Blume–Emery–Griffiths model on the square-hexagon-dodecagon lattice, with J₁, J₁′, J₂, K₁, h and D

The infinite square-hexagon-dodecagon lattice has sites (1,−4), (3,−4), (4,−3), (4,−1), (−4,1), (3,1), (4,2), (−4,3), (1,3), (−3,4), (−1,4), (2,4), repeated with periods (5,5) and (−5,10), with metric R² = x² + xy + y². Each site has a spin S = 0 or ±1, and H = Σ J SᵢSⱼ + Σ K Sᵢ²Sⱼ² + Σ D Sᵢ² − Σ h Sᵢ, counting each pair once, with couplings labelled by symmetry class.

class | R² | example | pairs per site
1 | 3 | (3,1) to (4,2) | 1/2
1′ | 3 | (4,−1) to (3,1) | 1/2
2 | 4 | (3,1) to (1,3) | 1/2

Bound the ground-state energy per site, E₀, for (J₁, J₁′, J₂, K₁, h, D) = (−5, 2, 4, 5, 4, 2), (−10, 11, 5, 6, 3, 3) and (3, −1, −3, 1, 2, 1).

With spatial averages M = ⟨S⟩, Q = ⟨S²⟩, C = ⟨SᵢSⱼ⟩ and X = ⟨Sᵢ²Sⱼ²⟩, the energy per site is E = (1/2)J₁C₁ + (1/2)J₁′C₁′ + (1/2)J₂C₂ + (1/2)K₁X₁ − hM + DQ. An inequality that holds in every state of a small cluster can be averaged over all the cluster's symmetry images. That makes it a linear constraint on these moments in any configuration, periodic or not. Below, a, b, c, … are the values on a cluster's sites, in order, and brackets give the classes of their pairs. Each step adds a constraint that the last optimum violates, and minimizes E again. The steps were picked from a wider search, with the final certificate known.

For (−5, 2, 4, 5, 4, 2), E = −4M + 2Q − (5/2)C₁ + C₁′ + 2C₂ + (5/2)X₁. Term by term, E ≥ −19/2 at the moments (M, Q, C₁, C₁′, C₂, X₁) = (1, 0, 1, −1, −1, 0).
On the site a (3,1), the integer N = a has ⟨N⟩ = M and ⟨N²⟩ = Q, so N(N−1) ≥ 0 gives L₁ = −M + Q ≥ 0. It was −1 at the last optimum; now linear programming gives E ≥ −15/2 at (1, 1, 1, −1, −1, 0).
On (3,1), (1,3) [in class 2], (a+b)(a+b−1) ≥ 0 gives L₂ = −M + Q + C₂ ≥ 0. It was −1; now E ≥ −11/2 at (1, 1, 1, −1, 0, 0).
On (4,−1), (3,1) [in class 1′], (a+b)(a+b−1) ≥ 0 gives L₃ = −M + Q + C₁′ ≥ 0. It was −1; now E ≥ −9/2 at (1, 1, 1, 0, 0, 0).
On the sites of L₂, (a+b−1)(a+b−2) ≥ 0 gives L₄ = 1 − 3M + Q + C₂ ≥ 0. It was −1; now E ≥ −4 at (1/2, 1, 1, −1/2, −1/2, 0).
On (3,1), (4,2) [in class 1], −ab + a²b² ≥ 0 in all 3² states, so L₅ = −C₁ + X₁ ≥ 0. It was −1; now E ≥ −3/2 at (1/2, 1, 1, −1/2, −1/2, 1).
On the sites of L₃, −a − b + ab ≥ −1 in all 3² states, so L₆ = 1 − 2M + C₁′ ≥ 0. It was −1/2; now E ≥ −1 at (1/2, 1/2, 1, 0, 0, 1).
The certificate is E + 1 = 2L₂ + (5/2)L₅ + L₆, in which no term is negative. From above, a search of periodic cells suggests S = +1 where 4x − y ≡ 1, 2, 13, 14 mod 15; otherwise S = 0 (12-site cell). Per cell SᵢSⱼ sums to 0 over 6, 0 over 6 and 0 over 6 pairs, and the moments are (1/2, 1/2, 0, 0, 0, 0), so E₀ = −1.
Relative to the ordering energy (a uniformly random configuration’s energy minus this one’s), 22/9 + 1 = 31/9, the gap went 247%, 189%, 131%, 102%, 87%, 15%, 0, and dropping one constraint reopens it to 29% (L₂), 73% (L₅) or 15% (L₆).

For (−10, 11, 5, 6, 3, 3), E = −3M + 3Q − 5C₁ + (11/2)C₁′ + (5/2)C₂ + 3X₁. With L₁ to L₆, E ≥ −7 at (0, 1, 1, −1, −1, 1).
On the 5-site cluster a (4,−1), b (7,−1), c (3,1), d (6,1), e (4,2), add these lines, whose means follow the arrows:
  3d² + 2e² + a² + b² + c² → 8Q
  −bd − 2ce → −3C₁
  4de + 2ac → 6C₁′
  −b²d² → −X₁
  ab − cd → 0, in a further class 4, with R² = 9
Over 3⁵ states the least sum is 0, so L₇ = 8Q − 3C₁ + 6C₁′ − X₁ ≥ 0. It was −2; now E ≥ −6 at (0, 1, 1/2, −1, −1, 1/2).
On the sites of L₅, −a² − b² + a²b² ≥ −1 in all 3² states, so L₈ = 1 − 2Q + X₁ ≥ 0. It was −1/2; now E ≥ −21/4 at (1/6, 1, 1, −2/3, −5/6, 1).
On the sites of L₇, add:
  2(c² + e²) + b² + d² → 6Q
  −bd − 2ce → −3C₁
  2de + ac → 3C₁′
  −b²d² − 2c²e² → −3X₁
  ab − cd → 0, in class 4
Over 3⁵ states the least sum is −1, so L₉ = 1 + 6Q − 3C₁ + 3C₁′ − 3X₁ ≥ 0. It was −1; now E ≥ −14/3 at (1/6, 5/6, 2/3, −2/3, −2/3, 2/3).
The certificate is E + 14/3 = (5/2)L₂ + (1/2)L₃ + (3/2)L₅ + (1/2)L₇ + 4L₈ + (2/3)L₉. Take S = 0 at (2,−11), (−12,1), (4,2), (1,3); S = −1 at (1,−7), (4,−6), (4,−1), (8,1), (−6,2), (−3,4), (1,6), (1,11); otherwise S = +1, with periods (5,5), (15,−15) (24-site cell). Per cell SᵢSⱼ sums to 8 over 12, −8 over 12 and −8 over 12 pairs, which matches the optimum, so E₀ = −14/3.
Relative to the ordering energy, 10/3 + 14/3 = 8, the gap went 29%, 17%, 7.3%, 0, and dropping one constraint reopens it to 10% (L₂), 15% (L₅), 13% (L₇), 17% (L₈) or 7.3% (L₉). Dropping just L₃ costs nothing. For general couplings the multipliers are J₂/2 on L₂, (2h − J₂)/2 on L₃, (K₁ + h + D − J₁ − J₁′ − J₂)/4 on L₅, (J₁ + J₁′ + J₂ + K₁ − 3h + D)/12 on L₇, (2J₁′ + 2J₂ − J₁ − K₁ − 4D)/6 on L₈ and (h − J₁ − K₁ − D)/6 on L₉. Varying h alone, the proof holds for 5/2 ≤ h ≤ 5.

For (3, −1, −3, 1, 2, 1), E = −2M + Q + (3/2)C₁ − (1/2)C₁′ − (3/2)C₂ + (1/2)X₁. With L₁ to L₉, E ≥ −4 at (1, 1, −1, 1, 1, 1).
On the sites of L₅, (a+b)(a+b−1) ≥ 0 gives L₁₀ = −M + Q + C₁ ≥ 0. It was −1; now E ≥ −5/2 at (1, 1, 0, 1, 1, 1).
On the sites of L₅, (a+b−1)(a+b−2) ≥ 0 gives L₁₁ = 1 − 3M + Q + C₁ ≥ 0. It was −1, but (1/2, 1/2, 0, 1, 1, 0) still reaches −5/2.
On the sites of L₂, (a−b)(a−b−1) ≥ 0 gives L₁₂ = Q − C₂ ≥ 0. It was −1/2; now E ≥ −9/4 at (1/2, 1, −1/2, 1, 1, 1).
On the sites of L₅, −a − b + a² + b² + ab − a²b² ≥ 0 in all 3² states, so L₁₃ = −2M + 2Q + C₁ − X₁ ≥ 0. It was −1/2; now E ≥ −2 at (0, 1, −1, 1, 1, 1).
On the sites of L₇, add:
  3d² + 2e² + a² + b² + c² → 8Q
  2ce + bd → 3C₁
  −2ac − 4de → −6C₁′
  −b²d² → −X₁
  ab − cd → 0, in class 4
Over 3⁵ states the least sum is 0, so L₁₄ = 8Q + 3C₁ − 6C₁′ − X₁ ≥ 0. It was −2; now E ≥ −11/6 at (0, 1, −1, 2/3, 1, 1).
On the sites of L₇, add:
  2(c² + e²) + b² + d² → 6Q
  2ce + bd → 3C₁
  −ac − 2de → −3C₁′
  −b²d² − 2c²e² → −3X₁
  ab − cd → 0, in class 4
Over 3⁵ states the least sum is −1, so L₁₅ = 1 + 6Q + 3C₁ − 3C₁′ − 3X₁ ≥ 0. It was −1; now E ≥ −7/4 at (1/6, 5/6, −2/3, 2/3, 5/6, 2/3).
The certificate is E + 7/4 = (5/3)L₈ + (1/4)L₁₀ + (3/2)L₁₂ + (7/8)L₁₃ + (1/24)L₁₄ + (1/12)L₁₅. Take S = 0 at (2,−6), (4,−6), (3,1), (−6,2), (1,3), (−6,4); S = −1 at (−1,−6), (7,−6), (−2,−4), (6,−4), (−4,−2), (6,−2), (−6,−1), (7,−1), (−4,6), (−2,6), (−6,7), (−1,7); otherwise S = +1, with periods (15,0), (0,15) (36-site cell). Per cell SᵢSⱼ sums to −12 over 18, 12 over 18 and 15 over 18 pairs, which matches the optimum, so E₀ = −7/4.
Relative to the ordering energy, 8/9 + 7/4 = 95/36, the gap went 85%, 28%, 28%, 19%, 9.5%, 3.2%, 0, and dropping one constraint reopens it to 38% (L₈), 3.2% (L₁₀), 22% (L₁₂), 16% (L₁₃), 3.2% (L₁₄) or 3.2% (L₁₅). The simpler choice of S = −1 at (4,2), (−3,4), (−1,4), (2,4), (1,6), (1,8); otherwise S = +1, with periods (5,5), (−5,10) (12-site cell) has moments (0, 1, −1, 1/3, 1, 1), so the certificate's nonzero term is L₁₄ = 2, and it lies (1/24)·2 = 1/12 above the lower bound.

The searches whose results were kept took 0.4 s.